Density-matrix bounds for BCl₂⁺ as Cl1–B–Cl2 bends, (8e, 8o)

The model geometry is linear, with these bond lengths in Å: each B–Cl 1.62. From there the angle Cl1–B–Cl2 is set to θ = 90°, 105°, 120°, 135°, 150°, 165° and 180°. At each point H is the Coulomb Hamiltonian of 8 electrons in the 8 natural orbitals of a ¹A₁ CASSCF/cc-pVDZ solution, with 15 inner orbitals (6 a₁, 2 a₂, 1 b₁, 6 b₂) kept full. This finite model is defined by its integrals in double precision, and its lower bounds say nothing about the continuum.

Orbitals at 165° (C2v labels; main atomic weights):
1 (a₁): in-plane π(B–Cl); Cl 3p 75%, B 2p 20%
2 (b₂): σ(B–Cl); Cl 3p 68%, B 2p 28%
3 (b₁): π(B–Cl); Cl 3p 76%, B 2p 23%
4 (a₁): σ(B–Cl); Cl 3p 68%, B 2s 25%
5 (a₁): mixed; B 2p 38%, Cl 3p 26%, non-valence 11%
6 (b₁): π*(B–Cl); B 2p 70%, Cl 3p 23%
7 (a₁): σ*(B–Cl); B 2p 31%, Cl 3p 27%, B 2s 25%, non-valence 12%
8 (b₂): σ*(B–Cl); B 2p 37%, Cl 3p 27%, non-valence 23%

E(θ) is H's lowest singlet eigenvalue, in millihartree (mEh) from −943.442 hartree. The correlation energy will mean its depth below the restricted Hartree–Fock solution of H that is reached from Φ, the closed-shell determinant of these orbitals with most weight in that state. How do the lower bounds hold up along this path, and do MP2 or coupled cluster fall below them?

Energy bounds are rounded outwards (lower ones down, upper ones up), and MP2, CCSD and CCSD(T) energies towards E. The bounds' gaps, and the percentages that follow, come from the printed numbers.

⟨H⟩ is linear in the one- and two-electron density matrices (the moments), so its minimum under conditions that every state obeys is a lower bound, here certified in interval arithmetic. The minimizing moments are called the optimum. With annihilators a, occupations n = a†a and their total N, ⟨B†B⟩ ≥ 0 for any linear combination B of monomials aa (D), a†a† (Q) or a†a (G). For aaa (T1) or a†aa (T2), the three-electron terms cancel in ⟨B†B + BB†⟩ ≥ 0. The moments are spin-invariant, and obey the sum rules ⟨X(N − 8)⟩ = ⟨XS_z⟩ = 0 for X = 1 or a†a.

Full CI gives the trial state Ψ (¹A₁), which is numerically exact, so the gaps below are the lower bounds' own slack.
θ | natural occupations | weight of Φ | correlation energy | E ≤
90° | 1.99 1.98 1.97 1.96 0.04 0.02 0.02 0.01 | 0.95 | 69.1 | 153.943
105° | 1.99 1.98 1.97 1.96 0.04 0.02 0.02 0.01 | 0.95 | 68.2 | 50.031
120° | 1.99 1.98 1.98 1.97 0.03 0.02 0.02 0.01 | 0.96 | 66.6 | −4.325
135° | 1.98 1.98 1.98 1.97 0.03 0.02 0.02 0.02 | 0.96 | 65.0 | −35.455
150° | 1.98 1.98 1.98 1.97 0.03 0.02 0.02 0.02 | 0.96 | 63.7 | −53.696
165° | 1.98 1.98 1.98 1.98 0.02 0.02 0.02 0.02 | 0.96 | 62.8 | −63.328
180° | 1.98 1.98 1.98 1.98 0.02 0.02 0.02 0.02 | 0.96 | 62.5 | −66.326

Lower bounds, with each gap as a share of the correlation energy:
θ | DQ | DQG | DQG+T1 | DQG+T1+T2
90° | −258 (596%) | 146.84 (10%) | 151.45 (3.6%) | 153.696 (0.36%)
105° | −358 (598%) | 43.09 (10%) | 47.66 (3.5%) | 49.795 (0.35%)
120° | −410 (609%) | −11.11 (10%) | −6.58 (3.4%) | −4.550 (0.34%)
135° | −441 (624%) | −42.11 (10%) | −37.61 (3.3%) | −35.671 (0.33%)
150° | −460 (638%) | −60.28 (10%) | −55.78 (3.3%) | −53.908 (0.33%)
165° | −470 (648%) | −69.91 (10%) | −65.38 (3.3%) | −63.538 (0.33%)
180° | −473 (651%) | −72.93 (11%) | −68.37 (3.3%) | −66.536 (0.34%)
mean seconds | 0.06 | 0.1 | 0.3 | 1.7

Next is the DQG optimum, uncertified. An eigenvalue is the least value of a condition's mean square over B with coefficients of norm 1 (– if above −10⁻⁵).
θ | DQG gap | largest difference from Ψ's occupations | T1 eigenvalue | T2 eigenvalue | gap closed by T1
90° | 7.103 | 0.0070 | −0.0048 | −0.0078 | 65%
105° | 6.941 | 0.0069 | −0.0047 | −0.0075 | 66%
120° | 6.785 | 0.0062 | −0.0047 | −0.0073 | 67%
135° | 6.655 | 0.0054 | −0.0047 | −0.0073 | 68%
150° | 6.584 | 0.0045 | −0.0047 | −0.0074 | 68%
165° | 6.582 | 0.0041 | −0.0047 | −0.0077 | 69%
180° | 6.604 | 0.0048 | −0.0047 | −0.0080 | 69%

At 90°, where the DQG gap is largest in mEh, Ψ has the leading weights |22220000⟩ 0.952, |22111100⟩ 0.0088, |22202000⟩ 0.0063 (digits are occupations of that point's natural orbitals, in order). The DQG optimum violates T1, for example on orbitals 3 [σ(B–Cl)] and 5, 6 [σ*(B–Cl)]. For B = a₆↑a₅↑a₃↑ (braces are anticommutators), {B†, B} = n₃↑n₅↑n₆↑ + (1−n₃↑)(1−n₅↑)(1−n₆↑) = 1 − n₃↑ − n₅↑ − n₆↑ + n₃↑n₅↑ + n₃↑n₆↑ + n₅↑n₆↑ has the mean 0.0007 in Ψ, but −0.0013 in that optimum. Alone, this inequality gives E ≥ 146.93, closing 1.3% of the gap.

That optimum also violates T2, for example on orbitals 1, 4 [σ(B–Cl)] and 5, 8 [σ*(B–Cl)]. Take B₁ = a†₈↓a₈↑a₄↓ and B₂ = a†₅↑a₈↑a₁↑.
rounded mean of | Ψ | DQG
{B₁†, B₁} = n₄↓n₈↑(1−n₈↓) + (1−n₄↓)(1−n₈↑)n₈↓ = n₈↓ + n₄↓n₈↑ − n₄↓n₈↓ − n₈↑n₈↓ | 0.0042 | 0.0021
{B₂†, B₂} = n₁↑(1−n₅↑)n₈↑ + (1−n₁↑)n₅↑(1−n₈↑) | 0.0020 | −0.0003
{B₁†, B₂} = −[n₈↑ + (1−n₈↑)]a†₄↓a†₅↑a₈↓a₁↑ = −a†₄↓a†₅↑a₈↓a₁↑ | −0.0008 | −0.0020
The last column's −0.0003 for B₂ is already impossible, and the cross term makes it worse. For B = B₁ + B₂, ⟨B†B + BB†⟩ = 0.0021 − 0.0003 − 2×0.0020 = −0.0022, against 0.0046 in Ψ. Alone, this 2×2 block gives E ≥ 146.91, closing 1.0% of the gap.

At 165°, Ψ has the leading weights |22220000⟩ 0.961, |21211001⟩ 0.0038, |22111100⟩ 0.0036. The DQG optimum violates T1, for example on orbitals 2 [σ(B–Cl)], 5 [mixed] and 7, 8 [σ*(B–Cl)]. Take B₁ = a₈↑a₇↑a₂↑ and B₂ = a₈↑a₅↑a₂↑.
rounded mean of | Ψ | DQG
{B₁†, B₁} = n₂↑n₇↑n₈↑ + (1−n₂↑)(1−n₇↑)(1−n₈↑) = 1 − n₂↑ − n₇↑ − n₈↑ + n₂↑n₇↑ + n₂↑n₈↑ + n₇↑n₈↑ | 0.0015 | 0.0006
{B₂†, B₂} = n₂↑n₅↑n₈↑ + (1−n₂↑)(1−n₅↑)(1−n₈↑) | 0.0011 | 0.0002
{B₁†, B₂} = [n₂↑n₈↑ − (1−n₂↑)(1−n₈↑)]a†₇↑a₅↑ = −(1 − n₂↑ − n₈↑)a†₇↑a₅↑ | −0.0011 | −0.0023
In the last column the cross term's size exceeds the Cauchy–Schwarz limit √(0.0006×0.0002) = 0.0003. For B = B₁ + B₂, ⟨B†B + BB†⟩ = 0.0006 + 0.0002 − 2×0.0023 = −0.0038, against 0.0004 in Ψ. Alone, this 2×2 block gives E ≥ −69.66, closing 3.8% of the gap.

That optimum also violates T2, for example on orbitals 1 [in-plane π(B–Cl)], 5 [mixed] and 7 [σ*(B–Cl)]. Take B₁ = a†₅↓a₅↑a₁↑ and B₂ = a†₅↓a₇↑a₁↑.
rounded mean of | Ψ | DQG
{B₁†, B₁} = n₁↑n₅↑(1−n₅↓) + (1−n₁↑)(1−n₅↑)n₅↓ = n₅↓ + n₁↑n₅↑ − n₁↑n₅↓ − n₅↑n₅↓ | 0.0052 | 0.0036
{B₂†, B₂} = n₁↑(1−n₅↓)n₇↑ + (1−n₁↑)n₅↓(1−n₇↑) | 0.0033 | 0.0017
{B₁†, B₂} = [n₁↑(1−n₅↓) − (1−n₁↑)n₅↓]a†₅↑a₇↑ = (n₁↑ − n₅↓)a†₅↑a₇↑ | 0.0034 | 0.0035
In the last column the cross term's size exceeds the Cauchy–Schwarz limit √(0.0036×0.0017) = 0.0025. For B = B₁ − B₂, ⟨B†B + BB†⟩ = 0.0036 + 0.0017 − 2×0.0035 = −0.0017, against 0.0017 in Ψ. Alone, this 2×2 block gives E ≥ −69.89, closing 0.3% of the gap.

At 180°, Ψ has the leading weights |22220000⟩ 0.961, |12210011⟩ 0.0047, |21121100⟩ 0.0044. The DQG optimum violates T1, for example on orbitals 1 [σ(B–Cl)] and 7, 8 [σ*(B–Cl)]. For B = a₈↑a₇↑a₁↑, {B†, B} = n₁↑n₇↑n₈↑ + (1−n₁↑)(1−n₇↑)(1−n₈↑) = 1 − n₁↑ − n₇↑ − n₈↑ + n₁↑n₇↑ + n₁↑n₈↑ + n₇↑n₈↑ has the rounded mean 0.000 in Ψ, but −0.002 in that optimum. Alone, this inequality, the better of two tried, gives E ≥ −72.65, closing 4.2% of the gap.

MP2, CCSD (iterated from the CISD amplitudes) and CCSD(T) are floating-point values for the same H, on the restricted Hartree–Fock solution that Φ relaxes to.
θ | HOMO–LUMO gap (hartree) | MP2 | CCSD | CCSD(T)
90° | 0.61 | 164.2 | 155.50 | 154.120
105° | 0.62 | 59.8 | 51.42 | 50.208
120° | 0.64 | 4.8 | −3.10 | −4.156
135° | 0.67 | −26.9 | −34.33 | −35.295
150° | 0.69 | −45.6 | −52.63 | −53.546
165° | 0.70 | −55.5 | −62.29 | −63.185
180° | 0.70 | −58.6 | −65.30 | −66.186
All the values shown lie above the upper bounds, and so above E.

One point's lower bound and another's upper bound enclose E(90°) − E(180°), which the trial energies put at 220.269.
conditions | at least | at most | width over that
DQG | 146.84 − (−66.326) = 213.166 | 153.943 − (−72.93) = 226.873 | 6.2%
DQG+T1 | 151.45 − (−66.326) = 217.776 | 153.943 − (−68.37) = 222.313 | 2.1%
DQG+T1+T2 | 153.696 − (−66.326) = 220.022 | 153.943 − (−66.536) = 220.479 | 0.21%
DQG+T1 proves that 180° is the lowest of these points in this orbital space, whereas DQG cannot rule out 165°.